Delsarte–Yudin and Cohn–Woo three-point bounds for 26 particles on the sphere S⁶ with the exponential repulsion exp(−1.5r)

N = 26 classical particles lie on the unit sphere in ℝ⁷, and r is the chord between two. The energy E sums exp(−1.5r) over all 325 pairs, and E₀ is its minimum.

Bounds are rounded outwards (lower ones down, upper ones up). The percentages that pairs and triples leave or close come from the printed bounds.

Write exp(−1.5r) as f(t), with t = x·y = 1 − r²/2. The zonal polynomials of S⁶ are P₁ = t, P₂ = (7t² − 1)/6, P₃ = (3t³ − t)/2, P₄ = (33t⁴ − 18t² + 1)/16, … By the addition theorem, each structure factor S_k = 1 + (1/13) Σ_pairs P_k(t) is a sum of squares. For h = Σ c_k P_k,
E = 338 c₀ − 13 h(1) + Σ_pairs (f − h) + 13 Σ_(k≥1) c_k S_k,
so E₀ ≥ 338 c₀ − 13 h(1) if h ≤ f and c₁, c₂, … ≥ 0.

Where should h touch f? The uniform moments are ⟨t^j⟩ = 0, 1/7, 0, 1/21, … If S₁ to S_m vanished, a particle's 25 partners would have Σ t^j = 26⟨t^j⟩ − 1 = −1, 19/7, −1, 5/21, … up to j = m. Rule m, the Gauss or Radau quadrature for these sums, puts w partners at each root t of a polynomial. As f's derivatives are nonnegative, its Hermite interpolant there is an h ≤ f. Each has c_k ≥ 0, and proves E₀ ≥ 13 Σ w f. The last column is the rule's own 1 + Σ w P_(m+1)(t), which no real configuration can make negative. All entries are calculated from the unrounded t and w.
m | polynomial | t (w) | f(t) | lower bound | S_(m+1)
1 | 25t + 1 | −1/25 (25) | 0.1149 | 37.35 | −3.1
2 | (t + 1)(14t − 1) | −1 (2.6), 1/14 (22.4) | 0.04979, 0.1295 | 39.390 | −2.4
3 | 21t² + 7t − 2 | −0.517 (7.99), 0.184 (17.01) | 0.07331, 0.1472 | 40.1622 | 0.73
At m = 4 the rule needs w = −1.9 at t = −1. Rule 3 has S₅ = 2.1, S₆ = 1.1, S₇ = 0.32, S₈ = 1.1, S₉ = 1.2, and nothing negative up to k = 16, so by duality those degrees add nothing.

For an explicit h of degree 3, round the nodes to −0.5, −0.5, 0.2, 0.2 (doubled where h is tangent). Calculated unrounded and shown to 6 decimals, f's divided differences are
order 0: 0.074417, 0.074417, 0.149963, 0.149963
order 1: 0.064447, 0.107923, 0.177834
order 2: 0.06211, 0.099873
order 3: 0.053947
h = 0.074417 + 0.064447(t + 0.5) + 0.06211(t + 0.5)² + 0.053947(t + 0.5)²(t − 0.2)
= 0.11947 + 0.129254t + 0.105267t² + 0.053947t³
= 0.134508 + 0.147236 P₁ + 0.090229 P₂ + 0.035965 P₃.
Here f − h = (t + 0.5)²(t − 0.2)² f⁽⁴⁾(ξ)/24 ≥ 0, h(1) = 0.407938 and E₀ ≥ 40.160.

Could real particles follow rule 3? Call its shells A, B. The polynomials ℓ_a = Σ ℓ_ak P_k that are 1 on shell a and 0 on the others are 0.2624 − 1.4256 P₁, 0.7376 + 1.4256 P₁. Sums of their products would be uniform averages, so a pair in shell c, at t, would carry 26 Σ ℓ_ak ℓ_bk P_k(t)/n_k − ℓ_a(1)δ_bc − ℓ_b(1)δ_ac triangles with the other sides a and b, where n_k = 1, 7 counts harmonics. The table uses the unrounded t and ℓ.
ab on c | Gram determinant | count
AA on A | −0.08 | 0.211
AB on A | 0.529 | 6.775
BB on A | 0.629 | 10.24
AA on B | 0.529 | 3.18
AB on B | 0.629 | 4.806
BB on B | 0.911 | 11.208
The count is positive, although a negative determinant forbids the triangle, for AA on A. About one particle, each of its B partners would see others at azimuthal cosines −0.571 (×4.806), 0.155 (×11.208), so (from the unrounded values) their structure factors on S⁵ would start 0, 0, 0.24, 1.03, 2.01, 0.8.

For three distinct particles x, y, z let u = x·y, v = x·z, p = y·z − uv and q = (1 − u²)(1 − v²). The zonal polynomials of the azimuths about x become Q₀ = 1, Q₁ = p, Q₂ = (6p² − q)/5, Q₃ = (8p³ − 3pq)/5, Q₄ = (80p⁴ − 48p²q + 3q²)/35, Q₅ = (24p⁵ − 20p³q + 3pq²)/7, … Averaged over triples, M_k[i, j] = 24⟨u^i v^j Q_k⟩ + ⟨u^(i+j) (1 − u²)^k⟩ is positive semidefinite, by the same addition theorem, and the Gram determinant requires q ≥ p². A semidefinite program adds this up to total degree D, and interval arithmetic verifies its bound.
D | moments | nearest shells t (w) with w > 0.06, uncertified | lower bound | seconds
6 | 22 | −0.52 (8), 0.18 (17) | no gain | 0.3
8 | 40 | −0.52 (8), 0.18 (17) | no gain | 0.5
10 | 66 | −0.64 (0.2), −0.51 (7.8), 0.06 (0.4), 0.19 (16.6) | 40.1641 | 1.0
12 | 101 | −0.66 (0.1), −0.52 (7.8), −0.21 (0.1), 0.15 (1.3), 0.19 (15.6) | 40.1645 | 3.2
14 | 146 | −0.53 (6.6), −0.46 (1.3), −0.12 (0.1), 0.19 (16.9) | 40.1647 | 8.1
16 | 203 | −0.6 (0.5), −0.51 (7.3), −0.28 (0.2), 0.18 (16.9) | 40.1651 | 21

The best of 1000 numerical descents has, numerically, 5 kinds of site (12 + 9 + 2 + 2 + 1), with t from −0.652 to 0.329. Its verified energy gives 40.1651 ≤ E₀ ≤ 40.2035. Random positions average 44.838, so the correlation energy (the amount that the upper bound saves) is 4.635. Pairs alone leave 0.89% of the correlation energy. Triples close 0% of that at D = 6, 0% at D = 8, 4.6% at D = 10, 5.6% at D = 12, 6.1% at D = 14 and 7.0% at D = 16, leaving 0.83%.

At D = 10 the gain over pairs (uncertified) falls to under 1% without q ≥ p², 93% without M₀, 25% without M₁ and under 1% without M₂. It stays above 95% without any one of M₃, M₄ and M₅. At D = 16, S₁ to S₅ are 0, 0, 0.00074, 0.74, 2.1 in the relaxed optimum (where 0 means under 10⁻⁴) and 1.7×10⁻⁹, 0.00018, 0.023, 0.83, 2.0 in the trial. On the trial, the certificate's slack comes from penalized triangles (62%), M₂ (22%), M₀ (7%) and smaller terms (9%). No pair's slack can exceed the gap, so interval bounds on it show that a ground state has every r ≥ 0.17.